Which parts of the repulsion open the window

Example 1: [H₂B···H···CH₂OH]⁺ with H1 1.56 Å from B and 1.21 Å from C (singlet), in the valence orbitals of 6-31G

The reacting complex [H₂B···H···CH₂OH]⁺, with H1 1.56 Å from B and 1.21 Å from C, in a straight line. Its nuclei are fixed at these points, in Å:
H1 −0.007 −0.321 −0.626
B 0.004 0.011 −2.15
H3 −0.084 −0.846 −2.934
H4 0.1 1.116 −2.505
C −0.016 −0.579 0.556
O 0.099 0.581 1.342
H7 0.849 −1.198 0.788
H8 −0.927 −1.139 0.792
H9 −0.651 1.158 1.164
We keep 18 electrons in 18 localized RHF/6-31G valence orbitals, freeze 6 core electrons and leave out everything beyond the span of the intrinsic atomic orbitals (built on a minimal ANO-RCC basis). They are 9 filled and 9 empty valence.

H is the Hamiltonian in these orbitals, defined by its integrals rounded to doubles, and E₀ is its lowest singlet energy, in this finite basis and not the continuum. Energies are in millihartree, measured from the Hartree–Fock energy, rounded to −140.43594 hartree. Hartree–Fock means the solution that our iterations reach, which need not be the lowest. Bounds are proved, rounding errors included, and other numbers are only computed. The bounds are rounded outwards, and the windows between them come from the printed numbers. A solve can stop short of its optimum, usually by under 0.1 millihartree, so two solves of the same program can differ slightly.

A lower bound L comes from a semidefinite program that writes H − L as a sum of squares, plus terms that vanish at this electron number and spin. The P, Q and G conditions supply the squares O†O in which O is a sum of terms a_p a_q (P), of terms a†_p a†_q (Q), or of terms a†_p a_q and a constant (G). The T2′ condition supplies (C + u)†(C + u) + (C + v)(C + v)†, whose three-body parts cancel. Here C is a sum of cubic terms a†_p a_q a_r, and u and v are sums of single annihilators. The T1 condition supplies C†C + CC† with C a sum of terms a_p a_q a_r. For a singlet, T1 and T2′ each split by the spin of C, into a doublet and a quartet part. The quartet part of T2′ has no u or v, so it is plain T2. The dual program minimizes the energy over one- and two-electron density matrices that give the vanishing terms a zero mean and no allowed square a negative one. No real state need have these relaxed density matrices. A square's mean is a quadratic form in its coefficients, so each condition says that this form's matrix has no negative eigenvalue. To write it, we normal-order the terms with respect to Hartree–Fock, and count distinct products of spin-orbital operators as orthonormal.

In the tables of lower bounds, each row adds its own conditions to P, Q and G. T2′ there means its doublet part. Some rows restrict the index triples pqr of C, but not u and v. Occupied means filled in Hartree–Fock. Before the bound comes the lowest eigenvalue of the added matrix at the relaxed density matrices of P, Q and G (in the last row, of T1 and the T2 quartet at those of T2′), in thousandths. A negative eigenvalue is a violation, and any above −0.05 is shown as 0. Upper bounds come from selected-CI trial states of up to about a million determinants. For each state we try two or more choices of orbitals and starting point, suggested by a rough solve with the whole T2′ doublet, and keep the most promising. The number in brackets after each upper bound is the state's second-order perturbation correction, which estimates how far the bound is from the truth, unless the search has missed a lower state. Where a second-order correction has too many terms to sum, we estimate it from a random sample of them.

Write H as its Hartree–Fock energy plus F + V, where F is the Fock operator and V the repulsion, both normal-ordered with respect to Hartree–Fock. Without V the lower bound would be exact: the orbital energies have a gap of 484, and for any chemical potential μ in that gap, F − μ(N̂ − N) is a sum of squares, where N̂ counts the electrons and N is their number. To see what makes it inexact we now alter H, and let E₀ be the lowest singlet energy of each altered Hamiltonian.

First we replace V by λV, to see how fast each window opens. Second order (MP2) gives E₀ ≈ −128.8 λ². From the second table on, the exponent is the power of λ that the window follows since the table before, wherever both windows exceed 0.02.

At λ = 0.25, second order gives −8.0, and E₀ ≤ −8.517 (0.00).
conditions | T2′ triples | lowest eigenvalue | E₀ ≥ | window
P, Q and G alone | 0 | – | −10.772 | 2.255
T1 | – | −0.5 | −9.591 | 1.074
T2′ with q and r occupied | 1458 | −0.7 | −9.029 | 0.512
T2′ in full | 5832 | −1.3 | −8.523 | 0.006
T2′, T1 and the T2 quartet | – | 0 | −8.523 | 0.006

At λ = 0.6, second order gives −46.4, and E₀ ≤ −54.030 (0.00).
conditions | T2′ triples | lowest eigenvalue | E₀ ≥ | window | exponent
P, Q and G alone | 0 | – | −69.388 | 15.358 | 2.2
T1 | – | −3.3 | −61.287 | 7.257 | 2.2
T2′ with q and r occupied | 1458 | −5.0 | −59.762 | 5.732 | 2.8
T2′ in full | 5832 | −9.8 | −54.158 | 0.128 | –
T2′, T1 and the T2 quartet | – | 0 | −54.158 | 0.128 | –

At λ = 0.8, second order gives −82.4, and E₀ ≤ −102.592 (−0.02).
conditions | T2′ triples | lowest eigenvalue | E₀ ≥ | window | exponent
P, Q and G alone | 0 | – | −133.867 | 31.275 | 2.5
T1 | – | −6.8 | −117.798 | 15.206 | 2.6
T2′ with q and r occupied | 1458 | −10.1 | −117.346 | 14.754 | 3.3
T2′ in full | 5832 | −20.7 | −103.105 | 0.513 | 4.8
T2′, T1 and the T2 quartet | – | 0 | −103.105 | 0.513 | 4.8

At λ = 1, second order gives −128.8, and E₀ ≤ −173.163 (−0.09).
conditions | T2′ triples | lowest eigenvalue | E₀ ≥ | window | exponent
P, Q and G alone | 0 | – | −231.284 | 58.121 | 2.8
T1 | – | −12.3 | −203.043 | 29.880 | 3.0
T2′ with q and r occupied | 1458 | −18.2 | −207.191 | 34.028 | 3.7
T2′ in full | 5832 | −39.0 | −174.949 | 1.786 | 5.6
T2′, T1 and the T2 quartet | – | −0.1 | −174.949 | 1.786 | 5.6

At λ = 1.3, second order gives −217.7, and E₀ ≤ −342.397 (−0.89).
conditions | T2′ triples | lowest eigenvalue | E₀ ≥ | window | exponent
P, Q and G alone | 0 | – | −479.172 | 136.775 | 3.3
T1 | – | −31.0 | −426.181 | 83.784 | 3.9
T2′ with q and r occupied | 1458 | −38.0 | −449.550 | 107.153 | 4.4
T2′ in full | 5832 | −91.5 | −358.536 | 16.139 | 8.4
T2′, T1 and the T2 quartet | – | −6.4 | −356.243 | 13.846 | 7.8

Now we go back to the true F and V, but keep only some classes of V's terms. The class (pq|rs) holds the terms that move one electron from q to p and another from s to r, and their adjoints, where f is a filled orbital and e an empty one.
- (fe|fe): double excitations.
- (fe|ef): exchange between a hole and a particle.
- (ff|ee): attraction between a hole and a particle.
- (ff|ff): scattering of two holes.
- (ee|ee): scattering of two particles.
- (ff|fe): a hole making a particle–hole pair.
- (ee|fe): a particle making a particle–hole pair.
We start from the double excitations alone. Each round tries adding each other class, and keeps the addition that leaves the narrowest T2′ window. We never keep the attraction without both kinds of scattering, which balance it. Before each result we give the first-order change in energy, from the previous trial state. The count of electrons is for the new trial state.

Round 1.
added | first-order change | electrons in empty orbitals | E₀ ≤ | with P, Q and G, ≥ | window | lowest T2′ eigenvalue | with T2′, ≥ | window
nothing, so (fe|fe) alone | – | 0.111 | −127.64 (−0.01) | −162.57 | 34.93 | −17.8 | −127.67 | 0.03
(fe|ef) | 31.4 | 0.075 | −103.99 (0.00) | −128.42 | 24.43 | −11.3 | −104.07 | 0.08
(ff|ee), (ff|ff) and (ee|ee) | −57.6 | 0.389 | −238.68 (−0.13) | −341.56 | 102.88 | −87.6 | −241.04 | 2.36
(ff|ff) | 35.5 | 0.068 | −100.80 (0.00) | −110.45 | 9.65 | −3.4 | −101.25 | 0.45
(ee|ee) | 32.2 | 0.071 | −102.64 (0.00) | −112.34 | 9.70 | −3.2 | −103.13 | 0.49
(ff|fe) | 0.0 | 0.131 | −134.22 (−0.04) | −195.07 | 60.85 | −27.9 | −134.86 | 0.64
(ee|fe) | 0.0 | 0.123 | −132.09 (−0.04) | −186.22 | 54.13 | −25.2 | −132.54 | 0.45
We add (fe|ef).

Round 2.
added | first-order change | electrons in empty orbitals | E₀ ≤ | with P, Q and G, ≥ | window | lowest T2′ eigenvalue | with T2′, ≥ | window
(ff|ee), (ff|ff) and (ee|ee) | −37.8 | 0.193 | −166.22 (−0.02) | −218.46 | 52.24 | −39.4 | −167.45 | 1.23
(ff|ff) | 24.3 | 0.049 | −84.91 (0.00) | −92.26 | 7.35 | −2.4 | −85.18 | 0.27
(ee|ee) | 22.2 | 0.050 | −86.19 (0.00) | −93.52 | 7.33 | −2.2 | −86.47 | 0.28
(ff|fe) | 0.0 | 0.081 | −106.93 (−0.01) | −143.13 | 36.20 | −15.0 | −107.30 | 0.37
(ee|fe) | 0.0 | 0.079 | −106.15 (−0.01) | −139.91 | 33.76 | −14.3 | −106.46 | 0.31
We add (ff|ff).

Example 2: the cation CH₂BO⁺ (SMILES B=C=[OH+]), in the valence orbitals of 6-31G

The definitions and methods carry over from above, with every symbol now referring to this example.

The cation CH₂BO⁺ (SMILES B=C=[OH+]). Its nuclei are fixed at these points, in Å:
B 0.027 −1.488 0
C −0.004 −0.093 0
O −0.104 1.116 0
H4 0.026 −2.635 0
H5 0.701 1.706 0
We keep 14 electrons in 14 localized RHF/6-31G valence orbitals, freeze 6 core electrons and leave out everything beyond the span of the intrinsic atomic orbitals (built on a minimal ANO-RCC basis). They are 7 filled and 7 empty valence.

Energies are in millihartree, measured from the Hartree–Fock energy, rounded to −138.08252 hartree.

Write H as its Hartree–Fock energy plus F + V, where F is the Fock operator and V the repulsion, both normal-ordered with respect to Hartree–Fock. Without V the lower bound would be exact: the orbital energies have a gap of 362, and for any chemical potential μ in that gap, F − μ(N̂ − N) is a sum of squares, where N̂ counts the electrons and N is their number.

First we replace V by λV, to see how fast each window opens. Second order (MP2) gives E₀ ≈ −130.0 λ².

At λ = 0.4, second order gives −20.8, and E₀ ≤ −22.354 (0.00).
conditions | T2′ triples | lowest eigenvalue | E₀ ≥ | window
P, Q and G alone | 0 | – | −27.525 | 5.171
T1 | – | −1.3 | −25.044 | 2.690
T2 quartet | – | −1.1 | −24.405 | 2.051
T2′ with q and r occupied | 686 | −1.7 | −24.619 | 2.265
T2′ in full | 2744 | −3.6 | −22.378 | 0.024
T2′, T1 and the T2 quartet | – | 0 | −22.377 | 0.023

At λ = 0.6, second order gives −46.8, and E₀ ≤ −52.815 (0.00).
conditions | T2′ triples | lowest eigenvalue | E₀ ≥ | window | exponent
P, Q and G alone | 0 | – | −65.916 | 13.101 | 2.3
T1 | – | −3.5 | −59.843 | 7.028 | 2.4
T2 quartet | – | −2.8 | −58.650 | 5.835 | 2.6
T2′ with q and r occupied | 686 | −4.4 | −59.780 | 6.965 | 2.8
T2′ in full | 2744 | −9.4 | −52.948 | 0.133 | 4.2
T2′, T1 and the T2 quartet | – | 0 | −52.948 | 0.133 | 4.3

At λ = 0.7, second order gives −63.7, and E₀ ≤ −73.934 (0.00).
conditions | T2′ triples | lowest eigenvalue | E₀ ≥ | window | exponent
P, Q and G alone | 0 | – | −93.083 | 19.149 | 2.5
T1 | – | −5.2 | −84.425 | 10.491 | 2.6
T2 quartet | – | −4.3 | −83.037 | 9.103 | 2.9
T2′ with q and r occupied | 686 | −6.6 | −85.036 | 11.102 | 3.0
T2′ in full | 2744 | −13.8 | −74.205 | 0.271 | 4.6
T2′, T1 and the T2 quartet | – | 0 | −74.205 | 0.271 | 4.6

At λ = 1, second order gives −130.0, and E₀ ≤ −167.264 (0.00).
conditions | T2′ triples | lowest eigenvalue | E₀ ≥ | window | exponent
P, Q and G alone | 0 | – | −224.073 | 56.809 | 3.0
T1 | – | −17.1 | −200.254 | 32.990 | 3.2
T2 quartet | – | −16.5 | −200.481 | 33.217 | 3.6
T2′ with q and r occupied | 686 | −22.1 | −211.969 | 44.705 | 3.9
T2′ in full | 2744 | −53.4 | −169.110 | 1.846 | 5.4
T2′, T1 and the T2 quartet | – | −0.1 | −169.110 | 1.846 | 5.4

At λ = 1.3, second order gives −219.7, and E₀ ≤ −432.115 (−0.02).
conditions | T2′ triples | lowest eigenvalue | E₀ ≥ | window | exponent
P, Q and G alone | 0 | – | −536.484 | 104.369 | 2.3
T1 | – | −28.7 | −495.670 | 63.555 | 2.5
T2 quartet | – | −28.1 | −500.591 | 68.476 | 2.8
T2′ with q and r occupied | 686 | −27.3 | −524.777 | 92.662 | 2.8
T2′ in full | 2744 | −109.4 | −438.611 | 6.496 | 4.8
T2′, T1 and the T2 quartet | – | −0.9 | −438.424 | 6.309 | 4.7

Now we go back to the true F and V, but keep only some classes of V's terms.
We start from the double excitations alone.

Round 1.
added | first-order change | electrons in empty orbitals | E₀ ≤ | with P, Q and G, ≥ | window | lowest T2′ eigenvalue | with T2′, ≥ | window
nothing, so (fe|fe) alone | – | 0.119 | −128.84 (0.00) | −158.77 | 29.93 | −15.8 | −128.87 | 0.03
(fe|ef) | 43.8 | 0.070 | −97.86 (0.00) | −117.53 | 19.67 | −9.6 | −97.96 | 0.10
(ff|ee), (ff|ff) and (ee|ee) | −61.2 | 0.510 | −255.24 (0.00) | −369.69 | 114.45 | −114.3 | −258.68 | 3.44
(ff|ff) | 38.7 | 0.070 | −100.35 (0.00) | −108.25 | 7.90 | −2.9 | −100.89 | 0.54
(ee|ee) | 33.6 | 0.074 | −103.29 (0.00) | −111.62 | 8.33 | −3.4 | −103.87 | 0.58
(ff|fe) | 0.0 | 0.149 | −139.04 (0.00) | −191.67 | 52.63 | −29.5 | −139.95 | 0.91
(ee|fe) | 0.0 | 0.130 | −132.87 (0.00) | −176.73 | 43.86 | −24.5 | −133.30 | 0.43
We add (fe|ef).

Round 2.
added | first-order change | electrons in empty orbitals | E₀ ≤ | with P, Q and G, ≥ | window | lowest T2′ eigenvalue | with T2′, ≥ | window
(ff|ee), (ff|ff) and (ee|ee) | −35.0 | 0.200 | −156.48 (0.00) | −204.20 | 47.72 | −37.4 | −157.87 | 1.39
(ff|ff) | 22.8 | 0.045 | −80.04 (0.00) | −85.80 | 5.76 | −2.1 | −80.31 | 0.27
(ee|ee) | 20.0 | 0.047 | −81.87 (0.00) | −87.87 | 6.00 | −2.2 | −82.15 | 0.28
(ff|fe) | 0.0 | 0.078 | −101.66 (0.00) | −130.35 | 28.69 | −12.8 | −102.10 | 0.44
(ee|fe) | 0.0 | 0.073 | −99.57 (0.00) | −125.11 | 25.54 | −11.5 | −99.91 | 0.34
We add (ff|ff).

Round 3.
added | first-order change | electrons in empty orbitals | E₀ ≤ | with P, Q and G, ≥ | window | lowest T2′ eigenvalue | with T2′, ≥ | window
(ff|ee) and (ee|ee) | −37.6 | 0.200 | −156.48 (0.00) | −204.20 | 47.72 | −37.4 | −157.87 | 1.39
(ee|ee) | 12.4 | 0.033 | −69.46 (0.00) | −71.79 | 2.33 | −1.0 | −69.71 | 0.25
(ff|fe) | 0.0 | 0.048 | −82.13 (0.00) | −88.99 | 6.86 | −2.3 | −82.52 | 0.39
(ee|fe) | 0.0 | 0.046 | −80.97 (0.00) | −88.07 | 7.10 | −2.3 | −81.37 | 0.40
We add (ee|ee).

Example 3: ketene with its C1–C2 bond stretched to 3.20 Å, in the valence orbitals of 6-31G

The definitions and methods carry over from above, with every symbol now referring to this example.

Ketene (C₂H₂O, SMILES C=C=O, with its heavy atoms numbered from the left), with its C1–C2 bond stretched from 1.29 to 3.20 Å. Its nuclei are fixed at these points, in Å:
C1 0 0 2.408
C2 0 0 −0.792
O 0 0 −1.953
H4 0 −0.917 2.963
H5 0 0.917 2.963
We keep 16 electrons in 14 localized RHF/6-31G valence orbitals, freeze 6 core electrons and leave out everything beyond the span of the intrinsic atomic orbitals (built on a minimal ANO-RCC basis). They are 8 filled and 6 empty valence.

Energies are in millihartree, measured from the Hartree–Fock energy, rounded to −151.40646 hartree.

In the tables of lower bounds, each row adds its own conditions to P, Q and G. Before the bound comes the lowest eigenvalue of the added matrix at the relaxed density matrices of P, Q and G, in thousandths.

Write H as its Hartree–Fock energy plus F + V, where F is the Fock operator and V the repulsion, both normal-ordered with respect to Hartree–Fock. Without V the lower bound would be exact: the orbital energies have a gap of 354, and for any chemical potential μ in that gap, F − μ(N̂ − N) is a sum of squares, where N̂ counts the electrons and N is their number.

First we replace V by λV, to see how fast each window opens. Second order (MP2) gives E₀ ≈ −147.4 λ².

At λ = 0.2, second order gives −5.9, and E₀ ≤ −5.990 (0.00).
conditions | T2′ triples | lowest eigenvalue | E₀ ≥ | window
P, Q and G alone | 0 | – | −6.450 | 0.460
T1 | – | −0.2 | −6.181 | 0.191
T2′ with q and r occupied | 896 | −0.3 | −6.156 | 0.166
T2′ in full | 2744 | −0.6 | −5.993 | 0.003

At λ = 0.6, second order gives −53.1, and E₀ ≤ −57.790 (0.00).
conditions | T2′ triples | lowest eigenvalue | E₀ ≥ | window | exponent
P, Q and G alone | 0 | – | −64.081 | 6.291 | 2.4
T1 | – | −3.5 | −60.325 | 2.535 | 2.4
T2′ with q and r occupied | 896 | −3.5 | −61.190 | 3.400 | 2.7
T2′ in full | 2744 | −8.4 | −57.865 | 0.075 | –

At λ = 0.75, second order gives −82.9, and E₀ ≤ −95.144 (0.00).
conditions | T2′ triples | lowest eigenvalue | E₀ ≥ | window | exponent
P, Q and G alone | 0 | – | −108.069 | 12.925 | 3.2
T1 | – | −7.9 | −100.282 | 5.138 | 3.2
T2′ with q and r occupied | 896 | −7.4 | −103.558 | 8.414 | 4.1
T2′ in full | 2744 | −16.5 | −95.384 | 0.240 | 5.2

At λ = 1, second order gives −147.4, and E₀ ≤ −265.239 (0.00).
conditions | T2′ triples | lowest eigenvalue | E₀ ≥ | window | exponent
P, Q and G alone | 0 | – | −301.919 | 36.680 | 3.6
T1 | – | −20.4 | −281.275 | 16.036 | 4.0
T2′ with q and r occupied | 896 | −15.3 | −295.657 | 30.418 | 4.5
T2′ in full | 2744 | −53.3 | −266.859 | 1.620 | 6.6

At λ = 1.4, second order gives −288.9, and E₀ ≤ −784.486 (0.00).
conditions | T2′ triples | lowest eigenvalue | E₀ ≥ | window | exponent
P, Q and G alone | 0 | – | −897.434 | 112.948 | 3.3
T1 | – | −58.7 | −842.730 | 58.244 | 3.8
T2′ with q and r occupied | 896 | −33.4 | −879.759 | 95.273 | 3.4
T2′ in full | 2744 | −131.5 | −793.168 | 8.682 | 5.0

Now we go back to the true F and V, but keep only some classes of V's terms.
We start from the double excitations alone.

Round 1.
added | first-order change | electrons in empty orbitals | E₀ ≤ | with P, Q and G, ≥ | window | lowest T2′ eigenvalue | with T2′, ≥ | window
nothing, so (fe|fe) alone | – | 0.147 | −146.62 (0.00) | −160.15 | 13.53 | −11.9 | −146.67 | 0.05
(fe|ef) | 67.8 | 0.075 | −103.33 (0.00) | −111.11 | 7.78 | −7.7 | −103.47 | 0.14
(ff|ee), (ff|ff) and (ee|ee) | −74.9 | 2.433 | −441.14 (0.00) | −514.23 | 73.09 | −144.3 | −445.32 | 4.18
(ff|ff) | 51.4 | 0.080 | −110.42 (0.00) | −113.95 | 3.53 | −1.4 | −110.99 | 0.57
(ee|ee) | 45.7 | 0.084 | −113.43 (0.00) | −117.84 | 4.41 | −1.6 | −114.06 | 0.63
(ff|fe) | 0.0 | 0.173 | −155.59 (0.00) | −175.34 | 19.75 | −16.1 | −155.99 | 0.40
(ee|fe) | 0.0 | 0.151 | −147.77 (0.00) | −166.41 | 18.64 | −20.1 | −147.86 | 0.09
We add (ee|fe).

Round 2.
added | first-order change | electrons in empty orbitals | E₀ ≤ | with P, Q and G, ≥ | window | lowest T2′ eigenvalue | with T2′, ≥ | window
(fe|ef) | 69.0 | 0.077 | −103.87 (0.00) | −114.11 | 10.24 | −9.2 | −104.04 | 0.17
(ff|ee), (ff|ff) and (ee|ee) | −76.9 | 2.788 | −638.88 (0.00) | −740.41 | 101.53 | −168.4 | −644.89 | 6.01
(ff|ff) | 52.8 | 0.081 | −110.89 (0.00) | −115.12 | 4.23 | −1.5 | −111.51 | 0.62
(ee|ee) | 47.1 | 0.085 | −113.93 (0.00) | −119.07 | 5.14 | −2.3 | −114.61 | 0.68
(ff|fe) | −0.6 | 0.181 | −157.93 (0.00) | −177.33 | 19.40 | −23.2 | −158.40 | 0.47
We add (fe|ef).

Round 3.
added | first-order change | electrons in empty orbitals | E₀ ≤ | with P, Q and G, ≥ | window | lowest T2′ eigenvalue | with T2′, ≥ | window
(ff|ee), (ff|ff) and (ee|ee) | −38.0 | 2.219 | −363.33 (0.00) | −404.97 | 41.64 | −61.9 | −364.77 | 1.44
(ff|ff) | 26.9 | 0.047 | −83.55 (0.00) | −86.09 | 2.54 | −1.2 | −83.77 | 0.22
(ee|ee) | 23.9 | 0.049 | −85.36 (0.00) | −88.43 | 3.07 | −1.2 | −85.60 | 0.24
(ff|fe) | 0.1 | 0.082 | −106.72 (0.00) | −116.91 | 10.19 | −10.9 | −106.94 | 0.22
We add (ff|ff).